Lehmann's bounds on two ¹A₁ levels of HeH₃³⁺ (75° rhombus, R = 1.5 bohr)

Two electrons move in the continuum around fixed nuclei: He, H(1), H(2) and H(3) go round a rhombus of side R, whose angle at He is 75°, where R = 1.5. In atomic units Ĥ = h₁ + h₂ + 1/r₁₂, with h = −∇²/2 − 2/r_He − 1/r_H(1) − 1/r_H(2) − 1/r_H(3). Energies omit the nuclear repulsion, 2·1/1.5 + 2·2/1.5 + 1/1.826 + 2/2.38 ≈ 5.388. The point group is C2v, with He at (0, 0, 0.95), H(1) at (0, 0.91, −0.24), H(2) at (0, 0, −1.43) and H(3) at (0, −0.91, −0.24). In the sector ¹A₁ (totally symmetric), the levels are E₀ ≤ E₁ ≤ …, with each multiplet counted once. Enclose the lowest few together.

Energy bounds are rounded outwards (lower ones and ρ down, upper ones up), and certified gaps are rounded up. The height above E₀ and its percentage come from the printed bounds.

The states of h below −0.59 are counted by the eigenvalues above 1 of its Birman–Schwinger kernel. Expanding that in 2024 Sturmians, with a bound on the rest, shows that eigenvalue number 30 is at most 0.968, so there are only 29: 12×a₁ + 7×b₂ + 7×b₁ + 3×a₂. Gaussian orbitals |i⟩ approximate those, and 5×a₁ + 2×b₂ + 2×b₁ + a₂ more allow for correlation. Bounds on their residuals prove h ≥ Σ eᵢ|i⟩⟨i| − 0.59(1 − P), where P projects on all 39. These are the main ones used below, with their radius about the centre of charge, their mean inverse distance from each kind of centre (which shows where they sit) and their e:

orbital | √⟨r²⟩ | ⟨1/r_He⟩ | ⟨1/r_H(1)⟩ | ⟨1/r_H(2)⟩ | e
1a₁ | 1.12 | 1.81 | 0.78 | 0.50 | −3.874
2a₁ | 1.41 | 0.91 | 0.84 | 0.97 | −2.804
3a₁ | 2.0 | 0.63 | 0.67 | 0.98 | −1.755
4a₁ | 2.5 | 0.62 | 0.48 | 0.38 | −1.575
5a₁ | 2.8 | 0.46 | 0.45 | 0.42 | −1.234
6a₁ | 2.9 | 0.43 | 0.42 | 0.42 | −1.218

Without repulsion a configuration has its bare energy, the sum of its e. A state with an electron outside P is only known to lie above −3.874 − 0.59 = −4.464, a ceiling on every bound from these orbitals. Bazley's projection restores part of the repulsion: by Cauchy–Schwarz, 1/r₁₂ is at least the operator that is (Q r₁₂ Q)⁻¹ on a set Q of configurations and 0 elsewhere, so that replacement lowers every level.

Alone in Q, a configuration is lifted by 1/⟨r₁₂⟩, which is less than its true ⟨1/r₁₂⟩, while the others stay at their bare energies. The lowest few are:

sector | configuration | bare | ⟨r₁₂⟩ | bare + 1/⟨r₁₂⟩ | ⟨1/r₁₂⟩
¹A₁ | (1a₁)² | −3.874 − 3.874 = −7.748 | 1.181 | −6.90 | 1.15
¹A₁ | 1a₁ 2a₁ | −3.874 − 2.804 = −6.678 | 1.589 | −6.05 | 0.897
¹A₁ | 1a₁ 3a₁ | −3.874 − 1.755 = −5.629 | 2.225 | −5.18 | 0.639
¹A₁ | (2a₁)² | −2.804 − 2.804 = −5.608 | 1.738 | −5.03 | 0.776
¹A₁ | 1a₁ 4a₁ | −3.874 − 1.575 = −5.449 | 2.326 | −5.02 | 0.590
¹A₁ | 1a₁ 5a₁ | −3.874 − 1.234 = −5.108 | 2.810 | −4.75 | 0.455
¹A₁ | 1a₁ 6a₁ | −3.874 − 1.218 = −5.092 | 2.901 | −4.75 | 0.432

That projection supplies a ρ ≤ Eₙ. Take the lowest n Ritz functions ψ of K correlated Gaussians, with upper bounds λ and residuals r = (Ĥ − λ)ψ. If their matrix of (Ĥ − x)(Ĥ − ρ) has k negative eigenvalues, then at least k levels lie between x and ρ, so Eₙ₋ₖ > x. That is Lehmann's bound. Even with half its kinetic energy, h is certified to stay above −6.3. So with T the electrons' kinetic energy and any s > 0, Ĥ + c ≥ (T + s)/2 for c = 12.6 + s/2. Dividing the product by Ĥ + c gives a weighted bound, in which (ρ + c)μ takes the place of ‖r‖² when x is near λ, for a certified μ ≥ 2⟨r|(T + s)⁻¹|r⟩. For comparison, "one by one" estimates the gap from applying that to single functions from the top down, each taking as its ρ the better of the result for the level above and Bazley's bound on it.

¹A₁ has 17·18/2 (a₁⊗a₁) + 9·10/2 (b₂⊗b₂) + 9·10/2 (b₁⊗b₁) + 4·5/2 (a₂⊗a₂) = 253 configurations. With Q made from the lowest orbitals:

orbitals | size of Q | E₀ ≥ | E₁ ≥ | E₂ ≥
1 | 1 | −6.902 | −6.678 | −5.629
2 | 3 | −6.882 | −5.990 | −5.629
3 | 4 | −6.876 | −5.988 | −5.629
4 | 5 | −6.873 | −5.987 | −5.629
6 | 12 | −6.852 | −5.963 | −5.140
9 | 21 | −6.849 | −5.952 | −5.139
13 | 34 | −6.845 | −5.948 | −5.136
29 | 140 | −6.837 | −5.939 | −5.121
34 | 198 | −6.816 | −5.921 | −5.096
39 | 253 | −6.795 | −5.896 | −5.089

Take n = 2, ρ = −5.089, s = 2 and c = 13.6. In brackets is each Ritz value's gap to its weighted lower bound, with both rounded outwards:

K | λ₀ | λ₁ | seconds
8 | −6.703 (0.450) | −5.781 (1.196) | 0.3
16 | −6.730 (0.166) | −5.822 (0.486) | 0.7
32 | −6.743 (0.036) | −5.840 (0.106) | 1.6
64 | −6.7453 (0.0059) | −5.844 (0.020) | 4.1
128 | −6.74572 (0.00084) | −5.8449 (0.0025) | 15
256 | −6.74578 (0.00011) | −5.84504 (0.00035) | 56

At K = 256, the certified gaps compare with the estimates from the matrix's diagonal alone:

level | ‖r‖²/(ρ − λ) | unweighted gap | μ(ρ + c)/(ρ − λ) | weighted gap | one by one
E₀ | 0.134/1.65678 ≈ 0.081 | 0.082 | 1.95×10⁻⁵·8.511/1.65678 ≈ 0.00010 | 0.00011 | 0.00017
E₁ | 0.144/0.75604 ≈ 0.19 | 0.19 | 2.96×10⁻⁵·8.511/0.75604 ≈ 0.00033 | 0.00035 | 0.00033

level | leading configurations (uncertified) | best enclosure | height above E₀
E₀ | (1a₁)² 91%, 1a₁ 2a₁ 6% | [−6.74589, −6.74578] | —
E₁ | 1a₁ 2a₁ 84%, 1a₁ 3a₁ 6% | [−5.84539, −5.84504] | [0.90039, 0.90085] (±0.026%)